Local-energy lower bounds in the S sector of charges −1, −1, +3 with masses 3, 1, 1

Particles 1, 2 and 3 have charges −1, −1, +3 and masses 3, 1, 1, and move in continuous space. With ħ = 1,
H = p₁²/6 + p₂²/2 + p₃²/2 − 3/r₁ − 3/r₂ + 1/r₁₂,
where r₁ and r₂ are measured from particle 3 and p₃ = −p₁ − p₂.
The S sector has L = 0 and even parity. Its continuum starts at E∞ = −3.375, the 1s energy of the pair (1, 3), whose reduced mass is 0.75. Bound the bottom E₁ of its spectrum from below without knowing any higher level, with gaps relative to the binding energy B = E∞ − E₁.

Bounds and the final range are rounded outwards (lower ends down, upper ends up). Gaps come from the printed numbers.

Barta's inequality. Take φ = exp(−S), which needn't be normalizable. Writing ψ = φf gives ⟨H⟩ = ∫ |φ|² Σᵢ|∇ᵢf|²/(2mᵢ) + ⟨Hφ/φ⟩, so E₁ is at least the infimum of the local energy Hφ/φ = V + Σᵢ(ΔᵢS − |∇ᵢS|²)/(2mᵢ). The poles of the potential V cancel if S's slope in each distance is exactly that pair's reduced mass times its attraction, here 0.75 × 3, 0.5 × 3 and −0.75 × 1. That gives S₀ = 2.25r₁ + 1.5r₂ − 0.75r₁₂ and, with θᵢ the angle at particle i,
Hφ/φ = −6 + 0.5625 cos θ₁ + 1.125 cos θ₂ − 3.375 cos θ₃.
This is least on a straight line, since a stationary triangle would need all three cosines' coefficients to share a strict sign. With particle 1, 2 or 3 in the middle it is −8.8125, −9.9375 or −0.9375, so E₁ ≥ −9.9375. Dropping the repulsion and p₃² gives −18, which is worse. From above, 126 Hylleraas terms give E₁ ≤ −4.8301, which sets the scale B ≈ 1.455.

Cubic corrections. Take S = S₀ + P/(ℓ² + r₁² + r₂²) with ℓ = 2, where the cubic P leaves those slopes unchanged wherever two particles meet. Hφ/φ is concave in P, so the best P solves a convex problem. Its terms were dropped one at a time, always the one least missed on a sample of triangles. The table admits them in the reverse order, and gives the best bound so far:
term added | E₁ ≥ | gap/B
r₁₂² | −9.9375 | 3.5
r₁(r₂² − r₁₂²) | −8.83 | 2.7
r₂³ | −7.43 | 1.8
r₁³ | −7.31 | 1.7
r₁₂³ | −7.27 | 1.7
r₂(r₁² − r₁₂²) | −7.18 | 1.6
[r₁r₂(r₁ + r₂ − r₁₂) + r₁₂(r₁² + r₂²)/2] | −6.62 | 1.2
r₂² | −6.53 | 1.2
r₁₂(r₁² − r₂²) | −6.41 | 1.1
r₁² | −6.37 | 1.1
With all the terms, ℓ = 0.4 gives −7, ℓ = 0.8 gives −6.51 and ℓ = 4 gives −7.13.

Certificates. Clearing denominators turns Hφ/φ − E into a polynomial of degree 11, and its Bernstein coefficients are checked to be nonnegative on boxes of size and shape that cover all triangles, however large. With P's coefficients rounded, which can cost a little,
P = 2r₁₂² − r₁(r₂² − r₁₂²) proves E₁ ≥ −8.83;
P = 3.1r₁₂² − 0.52r₁³ − 0.37r₂³ − 0.26r₁(r₂² − r₁₂²) proves E₁ ≥ −7.31;
P = 0.547r₂² + 3.25r₁₂² − 1.93r₁³ − 1.24r₂³ − 1.02r₁₂³ − 0.911r₁(r₂² − r₁₂²) − 1.51r₂(r₁² − r₁₂²) + 0.689r₁₂(r₁² − r₂²) + 1.71[r₁r₂(r₁ + r₂ − r₁₂) + r₁₂(r₁² + r₂²)/2] proves E₁ ≥ −6.42. On a few triangles, the local energy of S₀ compares as follows with that for the last P, whose three parts use the unrounded slopes:
r₁, r₂, r₁₂ | Hφ/φ for S₀ | S's three slopes | V | terms linear in S | quadratic term | Hφ/φ
0.7, 1.4, 1.4 | −5.7 | 2.13, 0.736, 0.833 | −5.7 | 4.8 | −5.1 | −6.0
0.7, 1.4, 2.1 | −0.9 | 2.19, 0.716, 0.974 | −6.0 | 4.2 | −4.2 | −6.0
0.7, 3.5, 2.8 | −8.8 | 2.48, −0.194, 0.802 | −4.8 | 5.1 | −3.3 | −3.0
1.4, 0.7, 0.7 | −9.9 | 1.10, 1.56, 0.451 | −5.0 | 6.8 | −4.6 | −2.8
1.4, 7, 7 | −5.2 | 2.66, −0.0681, 0.265 | −2.4 | 2.6 | −4.8 | −4.6
2.8, 3.5, 0.7 | −8.8 | 1.54, 1.04, −0.277 | −0.5 | 0.8 | −4.2 | −3.9
3.5, 1.4, 2.8 | −8.0 | 0.258, 1.56, 1.16 | −2.6 | 2.8 | −3.2 | −3.0
4.2, 5.6, 7 | −4.8 | 1.85, 0.332, 0.377 | −1.1 | 0.2 | −2.7 | −3.6

What holds the cubic bound down at ℓ = 2. The dual optimum (uncertified) is a distribution over the triangles where Hφ/φ is least. Each row merges nearby triangles and shows the heaviest:
weight | r₁, r₂, r₁₂
40% | 0.96, 1.25, 1.86
31% | 0.380, 0.380, ≈ 0 (flat)
13% | 0.264, 0.838, 0.574 (flat)
5% | infinitely large, as 0.09 : 1.00 : 0.91 (flat)
4% | infinitely large, as 1.00 : ≈ 0 : 1.00 (flat)
3% | infinitely large, as 1.00 : 1.00 : ≈ 0 (flat)
4% | all others

Higher degrees. Take S = S₀ + P/(ℓ² + r₁² + r₂²)ⁿ, with P of degree 2n + 1 and ℓ from a coarse scan:
n | coefficients | ℓ | E₁ ≥ | gap/B | seconds
1 | 10 | 2 | −6.37 | 1.1 | 0.5
2 | 40 | 1 | −5.028 | 0.14 | 4
3 | 98 | 0.8 | −4.8648 | 0.024 | 40
So −4.8648 ≤ E₁ ≤ −4.8301. The binding energy lies between 1.4551 and 1.4898.